Three-index conditions on a few orbitals: MgF at 2.1 Å, (7e, 7o)

The bond is stretched from 1.77 to 2.1 Å. H is the Coulomb Hamiltonian of 7 electrons in the 7 natural orbitals of a ²A₁ CASSCF/cc-pVDZ solution, with 7 inner orbitals (5 a₁, 1 b₁, 1 b₂) kept full. This finite model is defined by its integrals in double precision, and its lower bounds say nothing about the continuum.

Orbitals (C2v labels; main atomic weights; outer means beyond the valence shells):
1 (b₁), 2 (b₂): F 2pπ
3 (a₁): σ on F; F 2p 85%
4 (a₁): σ on Mg; Mg 3s 80%, Mg 3p 16%
5 (a₁): partly outer F pσ
6 (b₁), 7 (b₂): outer F pπ

The determinant Φ with occupations |2221000⟩ and unpaired spins up lies at −299.0708 hartree. E is H's lowest doublet eigenvalue, in millihartree (mEh) from there, and −E will be called the correlation energy. On which orbitals must T1 and T2′ be imposed to mend the DQG lower bound?

Energy bounds are rounded outwards (lower ones down, upper ones up). The gaps and percentages that follow come from the printed numbers.

⟨H⟩ is linear in the one- and two-electron density matrices (the moments), so its minimum under conditions that every state obeys is a lower bound, here certified in interval arithmetic. The minimizing moments are called the optimum. With annihilators a, occupations n = a†a and their total N, ⟨B†B⟩ ≥ 0 for any linear combination B of monomials aa (D), a†a† (Q) or a†a (G). For aaa (T1) or a†aa (T2), the three-electron terms cancel in ⟨B†B + BB†⟩ ≥ 0. T2′ is ⟨B†B + CC†⟩ ≥ 0, where C is of type a†aa and B adds single annihilators to it. With S_z = S = 1/2, the sum rules are ⟨X(N↑ − 4)⟩ = ⟨X(N↓ − 3)⟩ = ⟨XS₊⟩ = 0 for X = 1 or a†a.

Full CI (208 ²A₁ functions) gives a state Ψ with the leading weights |2221000⟩ 0.969, |1211110⟩ 0.0058, |2111101⟩ 0.0058, |1121011⟩ 0.0054, |2201200⟩ 0.0048, |0221020⟩ 0.0032 and occupations 1.981, 1.981, 1.976, 1.001, 0.024, 0.019, 0.019. Ψ proves E ≤ −101.600 and is numerically exact, so a lower bound's gap to that is its own slack. DQG gives E ≥ −103.250 in 0.3 s, a gap of 1.650 mEh, or 1.6% of the correlation energy.

Restricted to k orbitals, T1 and T2′ are matrices with one row for each operator, or C(2k,3) + 2k C(2k,2) + 2k rows. The DQG optimum, with (uncertified) occupations 1.980, 1.980, 1.974, 1.001, 0.025, 0.020, 0.020, violates them by over 10⁻⁵ on 4 of the 21 pairs, 19 of the 35 triples and 31 of the 35 quadruples of orbitals. An eigenvalue is the least value of a condition's mean square over B with coefficients of norm 1. Each line below adds the conditions on one of the most violated sets to DQG, or on all sets of a size at once, as separate matrices.
orbitals | rows | lowest eigenvalue | E ≥ | DQG gap closed
{1,6} | 32 | −0.00009 | −103.250 | 0%
{2,7} | 32 | −0.00009 | −103.250 | 0%
{3,4,5} | 116 | −0.00022 | −103.236 | 0.8%
{1,3,6} | 116 | −0.00021 | −103.243 | 0.4%
{2,3,7} | 116 | −0.00021 | −103.243 | 0.4%
{1,2,6,7} | 288 | −0.00040 | −103.210 | 2.4%
{3,4,5,6} | 288 | −0.00036 | −103.224 | 1.6%
{3,4,5,7} | 288 | −0.00036 | −103.224 | 1.6%
{1,3,4,5} | 288 | −0.00031 | −103.225 | 1.5%
all pairs | 672 | – | −103.248 | 0.1%
all triples | 4060 | – | −103.222 | 1.7%

Now grow the best of those quadruples, 1, 2 [F 2pπ] and 6, 7 [outer F pπ], by adding each time the orbital that exposes the lowest eigenvalue. The DQG optimum violates T1 on the set. For B = a₇↓a₂↓a₁↓ (braces are anticommutators), {B†, B} = n₁↓n₂↓n₇↓ + (1−n₁↓)(1−n₂↓)(1−n₇↓) = 1 − n₁↓ − n₂↓ − n₇↓ + n₁↓n₂↓ + n₁↓n₇↓ + n₂↓n₇↓ has the mean 0.0002 in Ψ, but −0.0002 in that optimum.
The DQG optimum violates T2′ on the set. Take B₁ = a†₁↓a₂↓a₂↑ and B₂ = a†₆↑a₇↑a₂↑.
rounded mean of | Ψ | DQG
{B₁†, B₁} = (1−n₁↓)n₂↑n₂↓ + n₁↓(1−n₂↑)(1−n₂↓) = n₁↓ − n₁↓n₂↑ − n₁↓n₂↓ + n₂↑n₂↓ | 0.01007 | 0.01065
{B₂†, B₂} = n₂↑(1−n₆↑)n₇↑ + (1−n₂↑)n₆↑(1−n₇↑) | 0.00050 | 0.00008
{B₁†, B₂} = [n₂↑ + (1−n₂↑)]a†₂↓a†₆↑a₇↑a₁↓ = a†₂↓a†₆↑a₇↑a₁↓ | 0.00123 | 0.00132
In the last column the cross term's size exceeds the Cauchy–Schwarz limit √(0.01065×0.00008) = 0.00092. For B = B₁ − 6B₂, ⟨B†B + BB†⟩ = 0.01065 + 36×0.00008 − 12×0.00132 = −0.00231, against 0.01331 in Ψ. With 288 rows on {1,2,6,7} (0.5 s), E ≥ −103.210: 2.4% of the DQG gap is closed.

Adding orbital 3, 4 or 5 would expose an eigenvalue of −0.00015, about 0 or −0.00018, so 5 [partly outer F pσ] is next. The previous optimum violates T1 on the enlarged set. Take B₁ = a₅↓a₅↑a₁↑ and B₂ = a₆↓a₆↑a₁↑.
rounded mean of | Ψ | optimum
{B₁†, B₁} = n₁↑n₅↑n₅↓ + (1−n₁↑)(1−n₅↑)(1−n₅↓) = 1 − n₁↑ − n₅↑ − n₅↓ + n₁↑n₅↑ + n₁↑n₅↓ + n₅↑n₅↓ | 0.01141 | 0.01159
{B₂†, B₂} = n₁↑n₆↑n₆↓ + (1−n₁↑)(1−n₆↑)(1−n₆↓) | 0.00028 | 0.00005
{B₁†, B₂} = [n₁↑ + (1−n₁↑)]a†₅↑a†₅↓a₆↓a₆↑ = a†₅↑a†₅↓a₆↓a₆↑ | 0.00121 | 0.00120
In the last column the cross term's size exceeds the Cauchy–Schwarz limit √(0.01159×0.00005) = 0.00076. For B = B₁ − 7B₂, ⟨B†B + BB†⟩ = 0.01159 + 49×0.00005 − 14×0.00120 = −0.00276, against 0.00819 in Ψ.
The previous optimum violates T2′ on the enlarged set. Take B₁ = a†₆↑a₅↓a₁↓, B₂ = a†₅↑a₇↓a₂↓ and B₃ = a†₅↑a₆↓a₁↓, with {B₁†, B₂} = 0.
rounded mean of | Ψ | optimum
{B₁†, B₁} = n₁↓n₅↓(1−n₆↑) + (1−n₁↓)(1−n₅↓)n₆↑ = n₆↑ + n₁↓n₅↓ − n₁↓n₆↑ − n₅↓n₆↑ | 0.01147 | 0.01177
{B₂†, B₂} = n₂↓(1−n₅↑)n₇↓ + (1−n₂↓)n₅↑(1−n₇↓) | 0.00031 | 0.00010
{B₃†, B₃} = n₁↓(1−n₅↑)n₆↓ + (1−n₁↓)n₅↑(1−n₆↓) | 0.00031 | 0.00010
{B₁†, B₃} = −[n₁↓ + (1−n₁↓)]a†₅↑a†₅↓a₆↓a₆↑ = −a†₅↑a†₅↓a₆↓a₆↑ | −0.00121 | −0.00120
{B₂†, B₃} = [(1−n₅↑) + n₅↑]a†₂↓a†₇↓a₆↓a₁↓ = a†₂↓a†₇↓a₆↓a₁↓ | 0.00013 | 0.00009
For B = B₁ − 4B₂ + 7B₃, the last column gives ⟨B†B + BB†⟩ = 0.01177 + 16×0.00010 + 49×0.00010 − 14×0.00120 − 56×0.00009 = −0.00357, against 0.00740 in Ψ. With 580 rows on {1,2,5,6,7} (0.7 s), E ≥ −103.179: 4.3% of the DQG gap is closed.

Adding orbital 3 or 4 would expose an eigenvalue of −0.00043 or −0.00004, so 3 [σ on F] is next. The previous optimum violates T1 on the enlarged set. Take B₁ = a₅↑a₃↓a₁↑, B₂ = a₇↑a₂↓a₁↑ and B₃ = a₆↑a₁↓a₁↑.
rounded mean of | Ψ | optimum
{B₁†, B₁} = n₁↑n₃↓n₅↑ + (1−n₁↑)(1−n₃↓)(1−n₅↑) = 1 − n₁↑ − n₃↓ − n₅↑ + n₁↑n₃↓ + n₁↑n₅↑ + n₃↓n₅↑ | 0.00706 | 0.00724
{B₂†, B₂} = n₁↑n₂↓n₇↑ + (1−n₁↑)(1−n₂↓)(1−n₇↑) | 0.00654 | 0.00689
{B₃†, B₃} = n₁↑n₁↓n₆↑ + (1−n₁↑)(1−n₁↓)(1−n₆↑) | 0.00028 | 0.00011
{B₁†, B₂} = [n₁↑ + (1−n₁↑)]a†₃↓a†₅↑a₇↑a₂↓ = a†₃↓a†₅↑a₇↑a₂↓ | −0.00083 | −0.00085
{B₁†, B₃} = [n₁↑ + (1−n₁↑)]a†₃↓a†₅↑a₆↑a₁↓ = a†₃↓a†₅↑a₆↑a₁↓ | 0.00083 | 0.00085
{B₂†, B₃} = [n₁↑ + (1−n₁↑)]a†₂↓a†₇↑a₆↑a₁↓ = a†₂↓a†₇↑a₆↑a₁↓ | 0.00057 | 0.00051
For B = B₁ + B₂ − 8B₃, the last column gives ⟨B†B + BB†⟩ = 0.00724 + 0.00689 + 64×0.00011 − 2×0.00085 − 16×0.00085 − 16×0.00051 = −0.00229, against 0.00746 in Ψ.
The previous optimum violates T2′ on the enlarged set. Take B₁ = a†₃↓a₅↑a₃↑, B₂ = a†₃↓a₇↑a₂↑ and B₃ = a†₃↓a₆↑a₁↑.
rounded mean of | Ψ | optimum
{B₁†, B₁} = n₃↑(1−n₃↓)n₅↑ + (1−n₃↑)n₃↓(1−n₅↑) = n₃↓ − n₃↑n₃↓ + n₃↑n₅↑ − n₃↓n₅↑ | 0.000844 | 0.001127
{B₂†, B₂} = n₂↑(1−n₃↓)n₇↑ + (1−n₂↑)n₃↓(1−n₇↑) | 0.000315 | 0.000192
{B₃†, B₃} = n₁↑(1−n₃↓)n₆↑ + (1−n₁↑)n₃↓(1−n₆↑) | 0.000315 | 0.000192
{B₁†, B₂} = [(1−n₃↓) + n₃↓]a†₃↑a†₅↑a₇↑a₂↑ = a†₃↑a†₅↑a₇↑a₂↑ | −0.000235 | −0.000253
{B₁†, B₃} = [(1−n₃↓) + n₃↓]a†₃↑a†₅↑a₆↑a₁↑ = a†₃↑a†₅↑a₆↑a₁↑ | 0.000235 | 0.000253
{B₂†, B₃} = [(1−n₃↓) + n₃↓]a†₂↑a†₇↑a₆↑a₁↑ = a†₂↑a†₇↑a₆↑a₁↑ | 0.000129 | 0.000103
For B = B₁ + 2B₂ − 2B₃, the last column gives ⟨B†B + BB†⟩ = 0.001127 + 4×0.000192 + 4×0.000192 − 4×0.000253 − 4×0.000253 − 8×0.000103 = −0.000185, against 0.000452 in Ψ. With 1,024 rows on {1,2,3,5,6,7} (1.2 s), E ≥ −102.976: 17% of the DQG gap is closed.

Orbital 4 [σ on Mg] comes last. With 1,652 rows on {1,2,3,4,5,6,7} (3.6 s), E ≥ −101.818: 87% of the DQG gap is closed, and 0.218 mEh (0.21% of the correlation energy) is left.

Leaving one orbital out loses part of the full gain, from DQG to T1 and T2′ on all orbitals:
orbital | occupation in Ψ | E ≥ | share of the full gain lost
1 [F 2pπ] | 1.981 | −103.128 | 91%
2 [F 2pπ] | 1.981 | −103.128 | 91%
3 [σ on F] | 1.976 | −103.171 | 94%
4 [σ on Mg] | 1.001 | −102.976 | 81%
5 [partly outer F pσ] | 0.024 | −103.171 | 94%
6 [outer F pπ] | 0.019 | −103.127 | 91%
7 [outer F pπ] | 0.019 | −103.127 | 91%